An electron and a repulsive charge in a hard sphere with an axial octupole and a magnetic field

In atomic units and without spin, H = ½(p + A)² + 1/r + 4(2z³ − 3x²z − 3y²z), with A = 5(−y, x, 0), in the continuum ball r < 1, with ψ = 0 at its wall. Enclose E, the lowest level with L_z = −1. Levels are counted within that sector.

Bounds are rounded outwards (lower ones and floors down, upper ones up). Gaps come from the printed numbers.

Split off U = 4(2z³ − 3x²z − 3y²z) + 12.5(x² + y²), which is at least −8 in the ball. The rest, including 5L_z, separates, and local energies bound its first levels:
level | orbital | at least | with U = −8
1 | 2p | 6.92 | −1.08
2 | 3d | 13.23 | 5.23
3 | 4f | 20.92 | 12.92
4 | 3p | 27.17 | 19.17

Try f = r(1 − r)Y(1, −1), where Y(ℓ, m) are normalized spherical harmonics with Condon–Shortley signs.
  (2z³ − 3x²z − 3y²z)Y(1, −1) = r³[−(6√5/35)Y(2, −1) + (2√30/21)Y(4, −1)], and ⟨r³⟩ = 7/24.
  (x² + y²)Y(1, −1) = r²[(4/5)Y(1, −1) − (2√14/35)Y(3, −1)], and ⟨r²⟩ = 5/12.
With ⟨½p²⟩ = 21/2 and ⟨1/r⟩ = 7/4, E ≤ 10.5 + 1.75 − 5 + 25/6 ≤ 11.42, and the variance is 45.04. Temple's bound E ≥ ⟨H⟩ − variance/(ρ − ⟨H⟩) needs a floor ρ under level 2 but above ⟨H⟩, and 5.23 is too low.

To raise it, replace U by sU − 8(1 − s), so that every level rises with s. A floor ρ for one level then stays valid at larger s. There, each negative root of (H − ρ)v = μ(H − ρ)²v in a basis gives a floor ρ + 1/μ for one of the levels below (Lehmann). With 105 polynomials, and each s chosen beforehand from their Ritz values:
s | floor used | new floors, from level 1 | seconds, given the matrices
0.5 | 19.17 for level 4 | 4.77, 10.77, 18.50 | 0.005
1 | 18.50 for level 3 | 10.49, 16.21 | 0.005
With ρ = 16.21 as the floor for level 2, the single function f gives E ≥ 11.417 − 45.04/4.793 ≥ 2.0. Two orthogonal functions, each normalized, do better:
function | row of H | row of H² | coefficient
r(1 − r)Y(1, −1) | 11.417, 4.067 | 175.38, 295.08 | 5
r(1 − r)(r − 5/8)Y(1, −1) | 4.067, 33.905 | 295.08, 1736.35 | −1
That mixture has ⟨H⟩ ≈ 278.66/26 ≈ 10.718, ⟨H²⟩ ≈ 3170.05/26 ≈ 121.93 and variance 7.05, so 9.4 ≤ E ≤ 10.8.

Lehmann's lower bound is Temple's for the best mixture. Here it and Ritz's upper bound use polynomials in r, x, y and z that vanish at the wall, and Δ ≈ 5.72 is the distance to level 2.
degree | functions | Lehmann from 16.21 | Ritz | gap/Δ | seconds, given the matrices
2 | 1 | 2.0 | 11.5 | 1.7 | 0.004
3 | 3 | 9.4 | 10.7 | 0.23 | 0.004
4 | 6 | 10.07 | 10.55 | 0.084 | 0.004
5 | 10 | 10.470 | 10.501 | 0.0054 | 0.003
6 | 15 | 10.4891 | 10.4974 | 0.0015 | 0.004
8 | 28 | 10.49660 | 10.49675 | 2.6e-5 | 0.004
10 | 45 | 10.4967389 | 10.4967422 | 5.8e-7 | 0.005
The first floor, 5.23, is below E itself.

The best function has ⟨2z³ − 3x²z − 3y²z⟩ ≈ −0.0191 (f has 0) and ⟨x² + y²⟩ ≈ 0.271 (f has 0.333), and its largest weights are 0.9899 on Y(1, −1), 0.0060 on Y(3, −1), 0.0035 on Y(2, −1), 5.6e-4 on Y(4, −1) and 6.6e-6 on Y(6, −1) (uncertified).

Scaling the applied fields:
factor | steps in s | level 2's floor before | after | lower | upper
0.1 | 1 | 16.93 | 17.76 | 11.4645 | 11.4646
0.3 | 1 | 14.33 | 17.01 | 10.7666 | 10.7667
0.7 | 1 | 9.13 | 16.24 | 10.2321 | 10.2322
1 | 2 | 5.23 | 16.21 | 10.4967 | 10.4968
1.3 | 3 | 1.33 | 16.58 | 11.2129 | 11.2130